Replacing the long-range repulsion in a C₉H₉ radical with one square by a short-range lower bound

The molecule is C₉H₉, with the SMILES [CH2]C1=C(C=C)C(=C)C1=C. Its nine carbons, numbered in that order, have one π orbital each, and the nine bonds are 1–2–3–4–5, 6–7, 8–9, 2–8, 3–6 and 6–8. The Hamiltonian is H = −t Σ hᵢⱼ + U Σ nᵢ↑nᵢ↓ + Σ Vᵢⱼ(nᵢ − 1)(nⱼ − 1), where hᵢⱼ = Σσ (c†ᵢσ cⱼσ + h.c.) hops along a bond. Here t = 2.4 eV and U = 11.13 eV. The geometry is idealized as flat, with bonds of 1.4 Å, regular rings, radial bonds from the rings and 120° angles in the chains; 6–3–4–5 is trans. The last sum has each pair of atoms once. At r Å apart, Vᵢⱼ is the Mataga–Nishimoto form U/(1 + Ur/14.4) rounded to 0.01 eV, which at the shortest distances gives 5.35 eV at 1.40 Å, 4.40 eV at 1.98 Å and 3.87 eV at 2.425 Å.

E₀ is the lowest energy of this finite Pariser–Parr–Pople model with nine π electrons. How much of the repulsion can a short-range model keep, while staying below it as an operator?

Bounds are rounded outwards (lower ones down, upper ones up), and the uniform repulsion W is rounded down. Errors come from the printed numbers.

Up to one-body terms the repulsion is ½Σᵢⱼ Vᵢⱼnᵢnⱼ, with Vᵢᵢ = U. Some of its rows are:
atom 1: 11.13, 5.35, 3.71, 3.08, 3.13, 3.08, 2.37, 3.71, 3.08
atom 2: 5.35, 11.13, 5.35, 3.71, 3.28, 4.40, 3.08, 5.35, 3.71
atom 3: 3.71, 5.35, 11.13, 5.35, 3.87, 5.35, 3.71, 4.40, 3.08
atom 4: 3.08, 3.71, 5.35, 11.13, 5.35, 3.71, 3.08, 3.08, 2.37
atom 5: 3.13, 3.28, 3.87, 5.35, 11.13, 2.83, 2.38, 2.59, 2.09
atom 6: 3.08, 4.40, 5.35, 3.71, 2.83, 11.13, 5.35, 5.35, 3.71
atom 7: 2.37, 3.08, 3.71, 3.08, 2.38, 5.35, 11.13, 3.71, 3.08
atom 8: 3.71, 5.35, 4.40, 3.08, 2.59, 5.35, 3.71, 11.13, 5.35

Put xᵢ = nᵢ − 1, so that Σxᵢ = 0; all eigenvalues below are on such neutral vectors. If V − W is positive semidefinite on them, dropping ½x·(V − W)x can only lower the energy. This is Onsager's argument, and it leaves the repulsion W and a one-body potential. The simpler model's ground state, tried in the full H, also gives an upper bound. A uniform on-site W can be as large as V's least eigenvalue, 4.463 eV, whose charge pattern is (0.15, −0.46, 0.48, −0.23, 0.07, −0.46, 0.16, 0.46, −0.16). With W = 4.46 eV, the dropped term's mean in H's numerical ground state is spread over V's eigenvectors as follows.

eigenvalue v | ⟨x²⟩ along it | ½(v − 4.46)⟨x²⟩
4.463 | 0.5156 | 0.001
5.094 | 0.4658 | 0.148
5.258 | 0.4576 | 0.183
5.896 | 0.4136 | 0.297
7.450 | 0.2688 | 0.402
8.307 | 0.1565 | 0.301
10.232 | 0.1004 | 0.290
12.077 | 0.0640 | 0.244

A small semidefinite program then chooses, for each of three ranges, a W that is positive semidefinite on neutral vectors and makes that mean nearly least, and V − W ⪰ 0 is checked exactly after rounding. The table has each entry where some W isn't 0.

atom or pair | V | W on-site | W up to one bond | W up to two bonds
1 | 11.13 | 6.45 | 7.52 | 7.16
2 | 11.13 | 3.85 | 6.07 | 7.11
3 | 11.13 | 4.79 | 5.42 | 7.54
4 | 11.13 | 4.28 | 6.88 | 7.27
5 | 11.13 | 6.52 | 7.55 | 7.99
6 | 11.13 | 3.48 | 6.24 | 7.21
7 | 11.13 | 6.87 | 7.63 | 7.51
8 | 11.13 | 4.23 | 5.44 | 6.96
9 | 11.13 | 5.78 | 6.78 | 7.33
1–2 | 5.35 | 0 | 1.47 | 1.48
2–3 | 5.35 | 0 | 0.46 | 1.68
2–8 | 5.35 | 0 | 0.50 | 1.69
3–4 | 5.35 | 0 | 0.76 | 1.82
3–6 | 5.35 | 0 | 0.52 | 1.75
4–5 | 5.35 | 0 | 1.65 | 1.98
6–7 | 5.35 | 0 | 1.46 | 1.67
6–8 | 5.35 | 0 | 0.56 | 1.39
8–9 | 5.35 | 0 | 0.64 | 1.51
1–3 | 3.71 | 0 | 0 | 0.38
1–8 | 3.71 | 0 | 0 | 0.57
2–4 | 3.71 | 0 | 0 | 0.26
2–6 | 4.40 | 0 | 0 | 0.79
2–9 | 3.71 | 0 | 0 | 0.27
3–5 | 3.87 | 0 | 0 | 0.73
3–7 | 3.71 | 0 | 0 | 0.46
3–8 | 4.40 | 0 | 0 | 0.86
4–6 | 3.71 | 0 | 0 | 0.35
6–9 | 3.71 | 0 | 0 | 0.21
7–8 | 3.71 | 0 | 0 | 0.03

Each interacting model's energy is certified by Barta's inequality in Lieb's cone of spin-reflection-positive states, in about 0.04 s. The best determinant found gives −13.702 eV, which is 1.772 eV above the last row's upper bound. Errors are measured from that bound, as shares of this correlation energy.

W | largest eigenvalue of V − W | dropped term's mean in H's state | Σ⟨nᵢ↑nᵢ↓⟩ in the simpler model | E₀ ≥ | E₀ ≤ | lower bound's error
none (Hartree) | 12.08 | 7.311 | 2.19 | −25.743 | −12.200 | 580%
uniform on-site | 7.62 | 1.866 | 1.47 | −17.609 | −15.148 | 120%
on-site | 6.93 | 1.275 | 1.36 | −16.908 | −15.288 | 81%
up to one bond | 4.01 | 0.532 | 1.28 | −16.036 | −15.443 | 32%
up to two bonds | 2.69 | 0.238 | 1.25 | −15.722 | −15.464 | 14%
all of V | 0.00 | 0.000 | 1.22 | −15.475 | −15.474 | –

Cutting V off in the fluctuations x, while keeping the one-body potential, isn't safe. Taking U alone or U and the bonds' Vᵢⱼ as W leaves least eigenvalues of −6.67 and −7.04 eV in V − W, and gives energies of about −10.667 and −15.635 eV, the first of which is above E₀.